A two-dimensional donor in a half disc with a harmonic potential: Temple and Lehmann bounds

In effective atomic units, H = −½∇² − 2/r + 0.03125r² acts in the 2D continuum region r < 3, 0 < φ < π, with ψ = 0 at r = 3 and ψ = 0 on the flat part of the boundary. Enclose E, the lowest level with the angular factor sin φ. Levels are counted within that sector.

Bounds, including intermediate ones, are rounded outwards (lower ones down, upper ones up). Gaps and percentages come from the printed numbers.

If E < ρ ≤ E₂, the second level, then (H − E)(H − ρ) ≥ 0. That gives Temple's E ≥ ⟨H⟩ − variance/(ρ − ⟨H⟩) whenever ⟨H⟩ < ρ. The term 0.03125r² is at least 0. Removing the wall at r = 3 lowers every level, to the Coulomb level n = 1 + 3/2 = 5/2, so E₂ ≥ −2²/(2·2.5²) = −0.3200. A share 0.57 of the kinetic energy holds −2/r above its level n = 3/2, −(8/9)/0.57. The other 0.43 sees the empty cavity, whose second level exceeds 2.734, so E₂ ≥ 0.43·2.734 − (8/9)/0.57 ≥ −0.3839. The tangent 2/r ≤ (15/32)/r² + 32/15 turns the empty cavity's Bessel order 1 into 1/4. That function's second positive zero exceeds 5.906, so E₂ ≥ 5.906²/18 − 32/15 ≥ −0.1956. Rounding down, take ρ = −0.2.

The angular factor is an eigenfunction of the angular Laplacian with eigenvalue −1. Put r = 3x and write the radial function as r f(x). On 0 < x < 1,
  Hf = [−16x f″ − 48f′ − (192 − 81x³)f]/(288x).
The measure is x³ dx, and f needs f(1) = 0. The first four basis functions are
  f₁ = 1 − x,  Hf₁ = −(1/2)/x + 2/3 + (9/32)x² − (9/32)x³
  f₂ = x − x²,  Hf₂ = −(1/6)/x − 2/9 + (2/3)x + (9/32)x³ − (9/32)x⁴
  f₃ = x² − x³,  Hf₃ = −4/9 + (1/6)x + (2/3)x² + (9/32)x⁴ − (9/32)x⁵
  f₄ = x³ − x⁴,  Hf₄ = −(5/6)x + (2/3)x² + (2/3)x³ + (9/32)x⁵ − (9/32)x⁶
i, j | ⟨fᵢ, fⱼ⟩ | ⟨fᵢ, Hfⱼ⟩ | ⟨Hfᵢ, Hfⱼ⟩
1, 1 | 1/60 | −179/26880 | 7051/516096
1, 2 | 1/105 | −67/40320 | 22657/2128896
2, 2 | 1/168 | 221/241920 | 470447/42577920
1, 3 | 1/168 | −1/80640 | 403391/42577920
2, 3 | 1/252 | 541/332640 | 9831433/830269440
3, 3 | 1/360 | 2767/1330560 | ≈0.0139698439
1, 4 | 1/252 | 1/1760 | 505031/55351296
2, 4 | 1/360 | 2327/1330560 | 2984779/237219840
3, 4 | 1/495 | 677/320320 | 2156867/138378240
4, 4 | 1/660 | 827/384384 | ≈0.0179176011

Alone, f₁ has ⟨H⟩ = −179/448 ≈ −0.3996 and variance 0.66009. Subtracting 0.66009/0.1996 ≈ 3.31 gives E ≥ −3.71.
The 2×2 secular equation 55296ε² − 47072ε − 57515 = 0 has roots −0.67948 and 1.5308 (rounded up), so E ≤ −0.67948. Lehmann's vector, which maximizes the Temple bound, is near
  f = 3f₁ − 2f₂ = 3 − 5x + 2x²,
  Hf = −(7/6)/x + 22/9 − (4/3)x + (27/32)x² − (45/32)x³ + (9/16)x⁴,
with ⟨H⟩ = −8791/14400 ≈ −0.610 and variance 0.2900. Subtracting 0.2900/0.41 ≈ 0.707 gives E ≥ −1.317.
The 3×3 secular equation ε³ − 5.30682ε² + 0.509412ε + 3.79669 ≈ 0 has roots −0.75075, 0.99990 and 5.0577 (rounded up), so E ≤ −0.75075. Lehmann's vector is near
  f = 7f₁ − 12f₂ + 6f₃ = 7 − 19x + 18x² − 6x³,
  Hf = −(3/2)/x + 14/3 − 7x + (191/32)x² − (171/32)x³ + (81/16)x⁴ − (27/16)x⁵,
with ⟨H⟩ = −22461/30272 ≈ −0.742 and variance 0.09571. Subtracting 0.09571/0.542 ≈ 0.177 gives E ≥ −0.919.
The 4×4 secular equation ε⁴ − 14.91106ε³ + 44.63596ε² + 1.247332ε − 31.61597 ≈ 0 has roots −0.75896, 0.99284, 3.8893 and 10.788 (rounded up), so E ≤ −0.75896. Lehmann's vector is near
  f = 11f₁ − 28f₂ + 28f₃ − 10f₄ = 11 − 39x + 56x² − 38x³ + 10x⁴,
  Hf = −(5/6)/x + 10/9 − (17/3)x + (483/32)x² − (1693/96)x³ + (63/4)x⁴ − (171/16)x⁵ + (45/16)x⁶,
with ⟨H⟩ ≈ −0.7584 and variance 0.01165. Subtracting 0.01165/0.5584 ≈ 0.0209 gives E ≥ −0.7793.

More polynomials close the gap, which is given relative to Δ = E₂ − E ≈ 1.75:
functions | Ritz upper | Temple with Ritz's vector | Lehmann lower | gap/Δ | seconds
1 | −0.3 | −3.8 | −3.8 | 2.0 | 0.001
2 | −0.67 | −1.60 | −1.27 | 0.34 | 0.002
3 | −0.75 | −0.97 | −0.92 | 0.097 | 0.003
4 | −0.758 | −0.785 | −0.778 | 0.011 | 0.005
6 | −0.759490 | −0.759559 | −0.759530 | 2.3e-5 | 0.008
8 | −0.759491274 | −0.759491338 | −0.759491305 | 1.8e-8 | 0.01

The lower bound that each floor gives, with four functions (the last is min Hψ/ψ for a polynomial with one node):
floor | ρ | Lehmann
free atom | −0.32 | −0.7827
shared kinetic energy | −0.3839 | −0.7868
inverse-square tangent | −0.1956 | −0.7774
local energy | 0.99 | −0.7600
At ρ = −0.2, raising the lower bound from −0.778 to −0.759491305 closes 93% of the 4-function gap.

Local-energy bounds on the same level as the outer wall moves:
outer wall's r | lower | upper
2.1 | −0.4827 | −0.4826
2.7 | −0.7142 | −0.7141
3 | −0.7595 | −0.7594
3.9 | −0.8043 | −0.8042